Critical couplings of the finite-range well r(1 − r²)² in two dimensions, from Birman–Schwinger traces

In the continuum in two dimensions, H = −∇² − g v(r) (ħ = 1, mass ½), with v(r) = r(1 − r²)² for r < 1 and v = 0 beyond. Bound states with |m| = 1 appear at couplings g₁ < g₂ < …. Bound the first two from the sums Tₙ = Σⱼ gⱼ⁻ⁿ, then repeat for |m| = 2 and for |m| = 3.

Bounds are rounded outwards (lower ones down, upper ones up). Percentages come from the printed numbers.

At zero energy the radial function is r f, with f″ + 3f′/r = −g v f and f(0) = 1. It joins 1/r at r = 1 when the Jost function D(g) = f(1) + f′(1)/2 vanishes. In f = Σ(−g)ⁿfₙ, with f₀ = 1, the step from v fₙ to fₙ₊₁ turns r^p into r^(p+2)/((p + 2)(p + 4)). With D = Σ(−g)ⁿdₙ, so that dₙ₊₁ = ∫₀¹ r v fₙ dr/2:

v f₀ = r − 2r³ + r⁵
f₁ = r³/15 − 2r⁵/35 + r⁷/63
d₁ = 1/6 − 1/5 + 1/14 = 4/105 ≈ 0.03809524
v f₁ = r⁴/15 − 4r⁶/21 + 62r⁸/315 − 4r¹⁰/45 + r¹²/63
f₂ = r⁶/720 − r⁸/420 + 31r¹⁰/18900 − r¹²/1890 + r¹⁴/14112
d₂ = 1/180 − 1/84 + 31/3150 − 1/270 + 1/1764 = 47/132300 ≈ 0.0003552532
d₃ ≈ 1.460772×10⁻⁶, d₄ ≈ 3.364266×10⁻⁹, d₅ ≈ 4.945394×10⁻¹²

Decimals are shown rounded, and later steps use unrounded values. D is the determinant Π(1 − g/gⱼ) of a positive kernel, so T₁ = d₁, T₂ = d₁T₁ − 2d₂, and so on by Newton's identities:

T₂ = 16/11025 − 47/66150 = 1/1350 ≈ 0.0007407407
T₃ = 2/70875 − 47/3472875 + 1874563/427756329000 ≈ 0.00001906755
T₄ ≈ 7.263830×10⁻⁷ − 2.631505×10⁻⁷ + 5.564845×10⁻⁸ − 1.345707×10⁻⁸ ≈ 5.054239×10⁻⁷
T₅ ≈ 1.345905×10⁻⁸

Positivity means Tₙ^(−1/n) < g₁ < Tₙ₋₁/Tₙ. By Bonferroni's inequalities, the first zero of D cut off at order n is a lower bound for odd n and an upper one for even n. A validated node count gives 37.515953 < g₁ < 37.515954, and brackets give each printed bound's relative error, from the middle of that interval.

n | Tₙ^(−1/n) | Tₙ₋₁/Tₙ | zero at order n
1 | 26.2 (30%) | none | 26.2 (30%)
2 | 36.74 (2.1%) | 51.5 (37%) | 45.9 (22%)
3 | 37.431 (0.23%) | 38.9 (3.7%) | 37.15 (0.98%)
4 | 37.504 (0.032%) | 37.73 (0.57%) | 37.537 (0.056%)
5 | 37.5143 (0.0044%) | 37.553 (0.099%) | 37.51514 (0.0022%)

Four traces also define a 2×2 Ritz problem, (T₁ − gT₂)(T₃ − gT₄) = (T₂ − gT₃)², or g² − 474.2905g + 16427.44 = 0. Its roots G₁ ≈ 37.6197 and G₂ ≈ 436.67 give g₁ ≤ 37.62, 2.1 times closer than T₃/T₄, and g₂ ≤ 437. Taking G₂⁻⁴ ≈ 2.75×10⁻¹¹ out of T₄ raises that trace's bound from 37.50473 to g₁ ≥ 37.50524, which removes 4.5% of its error. Taking G₁⁻² ≈ 0.00070659 out of T₂ gives g₂ ≥ 171, which is 16% below the node count's g₂ ≈ 203.12.

For |m| = 2, the divisor is (p + 2)(p + 6) and D = f(1) + f′(1)/4:
v f₀ = r − 2r³ + r⁵
f₁ = r³/21 − 2r⁵/45 + r⁷/77
d₁ = 1/12 − 1/10 + 1/28 = 2/105 ≈ 0.01904762
v f₁ = r⁴/21 − 44r⁶/315 + 74r⁸/495 − 244r¹⁰/3465 + r¹²/77
f₂ = r⁶/1260 − 11r⁸/7560 + 37r¹⁰/34650 − 61r¹²/166320 + r¹⁴/19404
d₂ = 1/504 − 11/2520 + 37/9900 − 61/41580 + 1/4312 = 353/2910600 ≈ 0.0001212808
d₃ ≈ 3.846995×10⁻⁷, d₄ ≈ 7.289488×10⁻¹⁰
T₂ = 4/11025 − 353/1455300 = 1/8316 ≈ 0.0001202501
T₃ = 1/436590 − 353/152806500 + 493673/427756329000 = 2773/2444321880 ≈ 1.134466×10⁻⁶
T₄ ≈ 2.160888×10⁻⁸ − 1.458404×10⁻⁸ + 7.327610×10⁻⁹ − 2.915795×10⁻⁹ ≈ 1.143666×10⁻⁸
Then g² − 922.6616g + 81009.53 = 0, so 96.70 ≤ g₁ ≤ 98.3 and, from T₂, 244 ≤ g₂ ≤ 825.

For |m| = 3, the divisor is (p + 2)(p + 8) and D = f(1) + f′(1)/6:
v f₀ = r − 2r³ + r⁵
f₁ = r³/27 − 2r⁵/55 + r⁷/91
d₁ = 1/18 − 1/15 + 1/42 = 4/315 ≈ 0.01269841
v f₁ = r⁴/27 − 164r⁶/1485 + 16318r⁸/135135 − 292r¹⁰/5005 + r¹²/91
f₂ = r⁶/1944 − 41r⁸/41580 + 8159r¹⁰/10810800 − 73r¹²/270270 + r¹⁴/25480
d₂ = 1/972 − 41/17820 + 8159/4054050 − 73/90090 + 1/7644 = 10403/170270100 ≈ 0.00006109705
d₃ ≈ 1.569290×10⁻⁷, d₄ ≈ 2.513978×10⁻¹⁰
T₂ = 16/99225 − 10403/85135050 = 19/486486 ≈ 0.00003905559
T₃ = 38/76621545 − 10403/13408770375 + 68606129/145726516435500 ≈ 1.908954×10⁻⁷
T₄ ≈ 2.4240689×10⁻⁹ − 2.3861814×10⁻⁹ + 1.9927486×10⁻⁹ − 1.0055913×10⁻⁹ ≈ 1.025045×10⁻⁹
Then g² − 1547.849g + 250156.5 = 0, so 176.7 ≤ g₁ ≤ 183.4 and, from T₂, 327 ≤ g₂ ≤ 1365.

In these two cases node counts give g₁ ≈ 96.928 and 177.92, and g₂ ≈ 314.89 and 447.60, so g₂/g₁ goes from 5.41 to 3.25 and 2.52. Bargmann's 1/T₁ now falls short of g₁ by 46% and 56%, and T₂^(−1/2) by 5.9% and 10%. These intervals don't order the second |m| = 1 level and the first |m| = 3 level, which the node count puts at g ≈ 203.12 and 177.92.